Five protons in the 0h11/2 shell with a schematic force: bounds on the ground state

Five protons occupy one j = 11/2 orbit, a finite basis of 12 states. In MeV,
H = 3 n₀ + n₂ − n₈ + n₁₀,
where n_J counts the pairs of angular momentum J = 0, 2, …, 10. Bound E, the lowest of the 49 levels with any total spin I.

After allowing for any numerical error, bounds are rounded outwards (lower ones down, upper ones up), and the certificate's collected terms down. Gaps and percentages come from the printed numbers.

⟨H⟩ depends only on the mean n_J ≥ 0, so minimizing it under any conditions that every state obeys bounds E from below. There are 5·4/2 = 10 pairs, so E ≥ 10·(−1) = −10. That minimum has n₈ = 10.

The square of the rank-k multipole operator (k = 1, …, 11) can't be negative. Recoupled into pairs, it is G_k = 5 + 2 Σ R_k(J) n_J ≥ 0, with R_k(J) = −12{11/2 11/2 J; 11/2 11/2 k} (a 6j symbol). With v particles unpaired (the seniority), the quasi-spin Casimir gives n₀ = (5 − v)(9 − v)/24. The levels divide into 1 with v = 1, 14 with v = 3 and 34 with v = 5, so n₀ ≤ 4/3.

Of these 12 inequalities the minimum violates three. Each step imposes the violated one that raises the bound most. Bounds come from the unrounded minima.
1. G₂ = 5 + (10010 n₀ + 7562 n₂ + 2690 n₄ − 2590 n₆ − 5110 n₈ − 550 n₁₀)/5005 is −5.21 there. Imposing G₂ ≥ 0 gives E ≥ −6.66, at n₄ ≈ 3.34 and n₈ ≈ 6.66. In its place, G₇ (which was −2.9) would give −7.76 and G₆ (which was −0.49) would give −9.53.
2. G₇ = 5 − (461890 n₀ − 204782 n₂ + 127585 n₄ − 114855 n₆ + 182055 n₈ + 27775 n₁₀)/230945 is −2.1 there. Imposing G₇ ≥ 0 gives E ≥ −6.05, at n₂ ≈ 1.62, n₄ ≈ 0.709 and n₈ ≈ 7.67.
3. G₆ = 5 + (4862 n₀ − 1258 n₂ − 425 n₄ + 1203 n₆ − 1335 n₈ − 803 n₁₀)/2431 is −0.17 there. Imposing G₆ ≥ 0 gives E ≥ −6.01, at n₂ ≈ 1.51, n₄ ≈ 0.852, n₆ ≈ 0.120 and n₈ ≈ 7.52.
Now all 12 hold. For a certificate, subtract the conditions with rounded multipliers, collect terms, and give all 10 pairs the lowest coefficient:
H ≥ H − 0.529 G₂ − 0.39 G₇ − 0.223 G₆
≥ −5.7100 + 2.2760 n₀ − 0.0297 n₂ − 0.0299 n₄ − 0.0306 n₆ − 0.0301 n₈ + 1.1786 n₁₀
≥ −5.7100 − 10·0.0306 ≥ −6.02. The unrounded certificate, which isn't printed, proves the stronger −6.01.
Leaving out one group at a time, the linear program falls to −7.76 without the even-rank G_k and to −6.66 without the odd-rank G_k, and can spare seniority.

Trial states in this sector bound E from above. The one of seniority 1, with n_J ≈ 1.33, 0.67, 1.20, 1.73, 2.27, 2.80, gives E ≤ 5.21. The best vector in 49 determinants (10 ms), with n_J ≈ 0.15, 0.92, 1.38, 1.94, 4.89, 0.71, gives E ≤ −2.80. The best vector's excess of 3.22 MeV over −6.02 comes from the certificate's terms (multiplier times value in the unrounded state), led by 1.2092·0.709 for n₁₀ (27%), 0.529·1.36 for G₂ (22%), 0.39·1.78 for G₇ (22%), 0.223·2.62 for G₆ (18%) and 2.3066·0.150 for n₀ (11%).

For O of the form a†a†a† (T1) or a†a†a (T2), the three-body terms of O†O + OO† ≥ 0 cancel, which leaves 28 matrix conditions on the n_J, of size ≤ 6. Step 3 violates 17, above all T2 at rank 9/2. That one implies 296 n₀ + 34 n₂ + 92 n₄ + 91 n₆ − 56 n₈ + 12 n₁₀ ≥ 0, where step 3 has −280, and this cut alone gives −5.63. With all 28, a minimum (uncertified) has n_J ≈ 0.05, 0.82, 1.58, 2.05, 5.04, 0.46.
conditions | E ≥ | gap | time
sum rules | −10.00 | 156% | <1 ms
linear program | −6.01 | 69% | <1 ms
+ T1 | −5.35 | 55% | 20 ms
+ T2 | −3.63 | 18% | 50 ms
Gaps to the upper bound are shares of the 4.62 MeV of binding below 1.82, the mean energy of all states. So −3.63 ≤ E ≤ −2.80 MeV, with the lower bound from the T2 row, whose own certificate isn't printed.

For neighbouring particle numbers, the two lower bounds and the upper one are:
protons | levels | linear program | + T1, T2 | E ≤
3 | 15 | −2.96 | −2.35 | −1.72
4 | 33 | −4.52 | −3.35 | −2.47
5 | 49 | −6.01 | −3.63 | −2.80
6 | 58 | −6.08 | −2.74 | −2.37
7 | 49 | −4.01 | −1.63 | −0.80
The second difference E(4) + E(6) − 2E(5) is therefore between −0.49 and 2.42 MeV. Its sign is left open.